H₅⁴⁺ as an irregular cluster: a lower bound from the local energy of a combination of Slater functions

An electron moves around these fixed nuclei, with positions (x, y, z) in bohr:
  1: charge 1 at (−0.8, −0.1, 0.6)
  2: charge 1 at (0.2, 0.2, −0.4)
  3: charge 1 at (−1, 0.3, −0.4)
  4: charge 1 at (0.5, −0.9, −0.1)
  5: charge 1 at (1.2, 0.5, 0.2)
E is the ground-state energy. In atomic units, without the constant repulsion between the nuclei, H = −∇²/2 + V, where V is the sum over the nuclei of −(charge)/(distance from the nucleus). Write Δ for ∇².
A variational calculation with many Gaussians gives E ≈ −3.6452 (computed). The task is to prove a lower bound without a basis set.

Terms that are alike share a coefficient, and are written as sums:
  Σ is over all the nuclei
  Σ_A is over nucleus 1
  Σ_B is over nucleus 2
  Σ_D is over nucleus 4
  Σ_F is over nucleus 5
  Σ_K is over the pair (1, 3), 1.1 apart
  Σ_L is over the pair (2, 3), 1.2 apart
  Σ_M is over the pair (2, 4), 1.2 apart
  Σ_N is over the pair (2, 5), 1.2 apart
  Σ_O is over the pair (1, 2), 1.4 apart
  Σ_P is over the pair (4, 5), 1.6 apart
  Σ_T is over the triple (1, 2, 3)
  Σ_U is over the triple (2, 4, 5)
Inside a sum, a, b and d are the electron's distances from the first, second and third nucleus. So |∇a| = 1 and Δa = 2/a, and c = ∇a·∇b is the cosine of the angle between the directions to the two nuclei. Also r² = x² + y² + z².

For a positive function P, which may have cusps but no kink across a surface, the local energy of φ = P is
  W = Hφ/φ = V − ΔP/(2P).
For any state ψ, integration by parts gives ⟨ψ|H − W|ψ⟩ = ∫|∇ψ − ψ∇φ/φ|²/2 ≥ 0, so E ≥ inf W (Barta's inequality). If P is a linear combination of fixed functions, W ≥ a given bound is one linear constraint on the coefficients for each point, so the best bound comes from linear programs, and needs no integrals. Only a few constraints are active. Adding a multiple of f to P changes W at the rate ((V − W)f − Δf/2)/P. The sum of these rates, weighted by the active constraints' Lagrange multipliers, is the rate at which the best bound starts to change, so it gives the coefficient's sign. The exception is an f that outgrows P far away, as a negative coefficient would then make P negative. Limits are for ε → 0⁺. Where W diverges, the constraint is that its leading coefficient is not negative, and the rates are those of that coefficient. The rates use the printed coefficients. Multipliers and optimized values are only computed. The multipliers add up to 1, apart from those where W diverges, and negligible ones are left out. “Proved” means that P > 0 and W ≥ the bound were verified for all configurations by interval arithmetic on boxes, with 1/r as a coordinate far away, and with each pole bounded through its coefficient. Proved bounds are rounded down, and the gaps and their percentages come from the bounds and E as printed.

Far away, W tends to −k²/2 if P falls off as exp(−kr), so the bound can only approach E if k ≤ √(−2E) ≈ 2.70. Start with equal orbitals on all the nuclei, P = Σ(exp(−2.6a)). At a nucleus, W has a pole with coefficient 2.6/P minus the charge. For one nucleus of each kind:
  nucleus 1: P ≈ 1.098, coefficient 1.368
  nucleus 2: P ≈ 1.157, coefficient 1.247
  nucleus 3: P ≈ 1.111, coefficient 1.340
  nucleus 4: P ≈ 1.082, coefficient 1.403
  nucleus 5: P ≈ 1.066, coefficient 1.439
No pole is negative, and E ≥ −5.52 is proved, which leaves a gap of 1.9 to the computed E. W is lowest at (−0.2, −0.2, 0), 0.69 from nucleus 2, which is constraint (1).

Each new term comes from a scan of simple ones, with exponents and constants sized from the variational calculation. Every candidate in turn is added, with all the coefficients roughly optimized, and is set aside if that fails or makes them very large. One of the rest is picked by how close its bound comes to the computed E, with a penalty for a long formula. The other candidates shown are sampled afterwards, favouring those that gain, but leaving out any that beat it or nearly tie. Pairs of the candidates shown are tried too, though some may be skipped. A pair is kept only if it looks clearly better than those tried that include the term picked and have no tiny coefficient. The search also tries dropping a term that it added earlier. These tries are reported only when they are adopted.

Round 1. About 220 candidates are tried for a term βf, including these:
  f = Σ_U(exp(−0.87a − 0.87b − 0.87d)).
  f = Σ_M(exp(−2.6b)/(3 + a)), Δf = Σ_M((−5.2/(b(3 + a)) + 6.76/(3 + a) − 2/(a(3 + a)²) + 5.2c/(3 + a)² + 2/(3 + a)³) exp(−2.6b)).
  f = Σ_K(exp(−1.3a − 2.6b)), Δf = Σ_K((−2.6/a − 5.2/b + 1.69(5 + 4c)) exp(−1.3a − 2.6b)).
  f = Σ_L((a + b) exp(−1.3a − 1.3b)), Δf = Σ_L((2/a − 2.6(a + b)/a + 2/b − 2.6(a + b)/b − 5.2(1 + c) + 3.38(1 + c)(a + b)) exp(−1.3a − 1.3b)). It outgrows P far away, so β ≥ 0.
  f = exp(−2.6√(2 + r²)), Δf = (6.76r²/(2 + r²) + 2.6r²/((2 + r²)√(2 + r²)) − 7.8/√(2 + r²)) exp(−2.6√(2 + r²)).
With all the coefficients optimized again:
  f | rate at (1) | best β | bound
  Σ_U(exp(−0.87a − 0.87b − 0.87d)) | 0.14 | 2.8 | −5.43
  Σ_M(exp(−2.6b)/(3 + a)) | −0.010 | no gain (meaning under about 1% of what is left to gain)
  Σ_K(exp(−1.3a − 2.6b)) | −0.053 | no gain
  Σ_L((a + b) exp(−1.3a − 1.3b)) | 0.77 | 9.0 | −4.79
  exp(−2.6√(2 + r²)) | 0.15 | 47 | −4.44
Keep exp(−2.6√(2 + r²)), so that P = Σ(exp(−2.6a)) + β exp(−2.6√(2 + r²)).
With β = 50, E ≥ −4.44 is proved, which leaves a gap of 0.79.
At the optimum, the active constraint is:
  (1) (−0.9, 0.1, 0.1), 0.55 from nuclei 1 and 3: multiplier 1

Round 2. About 220 candidates are tried for a term γf, including these:
  f = Σ_M(ab exp(−2a − 2b)), Δf = Σ_M((2a/b + 2b/a − 8a − 8b + 2c + 8ab − 4ac − 4bc + 8abc) exp(−2a − 2b)).
  f = Σ_K(exp(−1.3a − 1.3b)/(a + b)), Δf = Σ_K((−2.6/(a(a + b)) − 2.6/(b(a + b)) + 3.38(1 + c)/(a + b) − 2/(a(a + b)²) − 2/(b(a + b)²) + 5.2(1 + c)/(a + b)² + 4(1 + c)/(a + b)³) exp(−1.3a − 1.3b)).
  f = Σ_B(a² exp(−4a)), Δf = Σ_B((6 − 24a + 16a²) exp(−4a)).
  f = x² exp(−4√(2 + r²)), Δf = (2 + 16r²x²/(2 + r²) + 4r²x²/((2 + r²)√(2 + r²)) − 28x²/√(2 + r²)) exp(−4√(2 + r²)).
  f = Σ_K(exp(−1.3a − 2.6b)).
  f = Σ_K(b exp(−2.6a)), Δf = Σ_K((2/b − 5.2b/a + 6.76b − 5.2c) exp(−2.6a)). It outgrows P far away, so γ ≥ 0.
With all the coefficients optimized again:
  f | rate at (1) | best γ | bound
  Σ_M(ab exp(−2a − 2b)) | −0.0085 | −4.8 | −4.40
  Σ_K(exp(−1.3a − 1.3b)/(a + b)) | 1.3 | 0.28 | −4.22
  Σ_B(a² exp(−4a)) | −0.012 | −3.3 | −4.40
  x² exp(−4√(2 + r²)) | 0.0027 | 110 | −4.14
  Σ_K(exp(−1.3a − 2.6b)) | 0.52 | 0.46 | −4.22
  Σ_K(b exp(−2.6a)) | −0.88 | no gain
Keep x² exp(−4√(2 + r²)), so that P = Σ(exp(−2.6a)) + β exp(−2.6√(2 + r²)) + γx² exp(−4√(2 + r²)).
With γ = 110 and β = 40, E ≥ −4.16 is proved, which leaves a gap of 0.51.
At the optimum, the active constraints are:
  (1) (−0.14, 0.17, −0.36), 0.34 from nucleus 2: multiplier 0.62
  (2) (−0.9, 0.1, 0.1), 0.55 from nuclei 1 and 3: multiplier 0.38

Round 3. So far k = 2.6. Try other values in P = Σ(exp(−ka)) + β exp(−k√(2 + r²)) + γx² exp(−4√(2 + r²)), optimizing the coefficients for each:
  k = 1.9: −4.50
  k = 2.1: −4.38
  k = 2.3: −4.27
  k = 2.5: −4.18
  k = 2.6: −4.15
  k = 2.7: −4.12
Keep k = 2.7, so that P = Σ(exp(−2.7a)) + β exp(−2.7√(2 + r²)) + γx² exp(−4√(2 + r²)).
With γ = 130 and β = 50, E ≥ −4.13 is proved, which leaves a gap of 0.48.
At the optimum, the active constraints are:
  (1) (−0.16, 0.21, −0.4), 0.36 from nucleus 2: multiplier 0.63
  (2) (−0.9, 0.1, 0.1), 0.55 from nuclei 1 and 3: multiplier 0.37

Round 4. About 220 candidates are tried for a term δf, including these:
  f = Σ_N((a − b) exp(−2.7a)), Δf = Σ_N((2/a − 5.4(a − b)/a − 2/b + 5.4(c − 1) + 7.29(a − b)) exp(−2.7a)).
  f = Σ_A(exp(−4a)), Δf = Σ_A((16 − 8/a) exp(−4a)).
  f = Σ_M(exp(−0.54a − 2.16b)), Δf = Σ_M((−1.08/a − 4.32/b + 0.2916(17 + 8c)) exp(−0.54a − 2.16b)).
  f = x² exp(−4√(1 + r²)), Δf = (2 + 16r²x²/(1 + r²) + 4r²x²/((1 + r²)√(1 + r²)) − 28x²/√(1 + r²)) exp(−4√(1 + r²)).
  f = Σ_D(exp(−4a)), Δf = Σ_D((16 − 8/a) exp(−4a)).
  f = y² exp(−2.7√(2 + r²))/(2 + r²), Δf = (2/(2 + r²) − 18.9y²/((2 + r²)√(2 + r²)) − 14y²/(2 + r²)² + 7.29r²y²/(2 + r²)² + 13.5r²y²/((2 + r²)²√(2 + r²)) + 8r²y²/(2 + r²)³) exp(−2.7√(2 + r²)).
With all the coefficients optimized again:
  f | rates at (1), (2) | weighted sum | best δ | bound
  Σ_N((a − b) exp(−2.7a)) | −1.0, 0.084 | −0.60 | −0.036 | −4.11
  Σ_A(exp(−4a)) | −0.035, −0.20 | −0.096 | −0.32 | −4.09
  Σ_M(exp(−0.54a − 2.16b)) | −0.065, −0.032 | −0.053 | no gain
  x² exp(−4√(1 + r²)) | −0.00631, 0.0106 | −0.000053 | no gain
  Σ_D(exp(−4a)) | −0.024, −0.0060 | −0.017 | −0.28 | −4.11
  y² exp(−2.7√(2 + r²))/(2 + r²) | −0.0039, −0.0031 | −0.0036 | −3.4 | −4.11
Keep Σ_A(exp(−4a)), so that P = Σ(exp(−2.7a)) + β exp(−2.7√(2 + r²)) + γx² exp(−4√(2 + r²)) + δ Σ_A(exp(−4a)).
With δ = −0.3, γ = 120 and β = 53, E ≥ −4.1 is proved, which leaves a gap of 0.45.

Round 5. About 220 candidates are tried for a term ηf, including these:
  f = Σ_K((b − a) exp(−2.7b)), Δf = Σ_K((−2/a + 2/b − 5.4(b − a)/b + 5.4(c − 1) + 7.29(b − a)) exp(−2.7b)).
  f = Σ_L((b² − a²) exp(−4b)), Δf = Σ_L((8a²/b − 24b − 16a² + 16ac + 16b²) exp(−4b)).
  f = Σ_F(a exp(−4a)), Δf = Σ_F((2/a − 16 + 16a) exp(−4a)).
  f = Σ_T(exp(−0.9a − 0.9b − 0.9d)).
  f = Σ_U(exp(−0.9a − 0.9b − 0.9d)).
With all the coefficients optimized again:
  f | best η | bound
  Σ_K((b − a) exp(−2.7b)) | 0.070 | −4.082
  Σ_L((b² − a²) exp(−4b)) | 0.19 | −4.076
  Σ_F(a exp(−4a)) | −0.56 | −4.082
  Σ_T(exp(−0.9a − 0.9b − 0.9d)) | no gain
  Σ_U(exp(−0.9a − 0.9b − 0.9d)) | no gain
Some of their pairs, including the one that looked best, as ηf + ζg:
  f | g | best η, ζ | bound
  Σ_F(a exp(−4a)) | Σ_T(exp(−0.9a − 0.9b − 0.9d)) | −0.45, 0.14 | −4.08
  Σ_K((b − a) exp(−2.7b)) | Σ_L((b² − a²) exp(−4b)) | 0.26, 0.072 | −4.07
  Σ_T(exp(−0.9a − 0.9b − 0.9d)) | Σ_U(exp(−0.9a − 0.9b − 0.9d)) | 2.2, 1.5 | −4.00
  Σ_L((b² − a²) exp(−4b)) | Σ_T(exp(−0.9a − 0.9b − 0.9d)) | 0.19, −0.066 | −4.08
Keep Σ_T(exp(−0.9a − 0.9b − 0.9d)) and Σ_U(exp(−0.9a − 0.9b − 0.9d)), so that P = Σ(exp(−2.7a)) + β exp(−2.7√(2 + r²)) + γx² exp(−4√(2 + r²)) + δ Σ_A(exp(−4a)) + η Σ_T(exp(−0.9a − 0.9b − 0.9d)) + ζ Σ_U(exp(−0.9a − 0.9b − 0.9d)).
With ζ = 2, η = 2, δ = −0.3, γ = 30 and β = 60, E ≥ −4.01 is proved, which leaves a gap of 0.36.

Round 6. About 220 candidates are tried for a term κf, including these:
  f = Σ_K((a + b)² exp(−1.35a − 1.35b)), Δf = Σ_K((4(a + b)/a − 2.7(a + b)²/a + 4(a + b)/b − 2.7(a + b)²/b + 4(1 + c) − 10.8(1 + c)(a + b) + 3.645(1 + c)(a + b)²) exp(−1.35a − 1.35b)). It outgrows P far away, so κ ≥ 0.
  f = Σ_A(a² exp(−4a)), Δf = Σ_A((6 − 24a + 16a²) exp(−4a)).
  f = Σ_P(exp(−2.7a)/(3 + b)), Δf = Σ_P((−5.4/(a(3 + b)) + 7.29/(3 + b) − 2/(b(3 + b)²) + 5.4c/(3 + b)² + 2/(3 + b)³) exp(−2.7a)).
  f = Σ_O(ab exp(−1.35a − 1.35b)), Δf = Σ_O((2a/b + 2b/a − 2.7a(2 + c) − 2.7b(2 + c) + 2c + 3.645ab(1 + c)) exp(−1.35a − 1.35b)). It outgrows P far away, so κ ≥ 0.
  f = Σ_A(a² exp(−10a)), Δf = Σ_A((6 − 60a + 100a²) exp(−10a)).
  f = Σ_O((a + b)² exp(−1.35a − 1.35b)), Δf = Σ_O((4(a + b)/a − 2.7(a + b)²/a + 4(a + b)/b − 2.7(a + b)²/b + 4(1 + c) − 10.8(1 + c)(a + b) + 3.645(1 + c)(a + b)²) exp(−1.35a − 1.35b)). It outgrows P far away, so κ ≥ 0.
With all the coefficients optimized again:
  f | best κ | bound
  Σ_K((a + b)² exp(−1.35a − 1.35b)) | 0.15 | −3.974
  Σ_A(a² exp(−4a)) | −0.26 | −4.000
  Σ_P(exp(−2.7a)/(3 + b)) | no gain
  Σ_O(ab exp(−1.35a − 1.35b)) | 1.1 | −3.940
  Σ_A(a² exp(−10a)) | no gain
  Σ_O((a + b)² exp(−1.35a − 1.35b)) | 0.32 | −3.935
Keep Σ_O((a + b)² exp(−1.35a − 1.35b)), so that P = Σ(exp(−2.7a)) + β exp(−2.7√(2 + r²)) + γx² exp(−4√(2 + r²)) + δ Σ_A(exp(−4a)) + η Σ_T(exp(−0.9a − 0.9b − 0.9d)) + ζ Σ_U(exp(−0.9a − 0.9b − 0.9d)) + κ Σ_O((a + b)² exp(−1.35a − 1.35b)).
With κ = 0.3, ζ = 4, η = 3, δ = −0.2, γ = 7 and β = 50, E ≥ −3.94 is proved, which leaves a gap of 0.29.

So far, P = Σ(exp(−2.7a)) + 50 exp(−2.7√(2 + r²)) + 7x² exp(−4√(2 + r²)) − 0.2 Σ_A(exp(−4a)) + 3 Σ_T(exp(−0.9a − 0.9b − 0.9d)) + 4 Σ_U(exp(−0.9a − 0.9b − 0.9d)) + 0.3 Σ_O((a + b)² exp(−1.35a − 1.35b))
gives E ≥ −3.94. The gap is 8.1% of the binding energy, −E.

The search went further. Those steps are left out, as each gained little or was not proved, but they did lead to a better bound. The best one proved is E ≥ −3.93, which leaves a gap of 0.28, and comes from
  P = Σ(exp(−2.7a)) + 47 exp(−2.7√(2 + r²)) − 0.3 Σ_A(exp(−4a)) + 3.5 Σ_T(exp(−0.9a − 0.9b − 0.9d)) + 4.1 Σ_U(exp(−0.9a − 0.9b − 0.9d)) + 0.3 Σ_O((a + b)² exp(−1.35a − 1.35b)) − 1.3 Σ_P(exp(−1.35a − 1.35b)/(a + b)).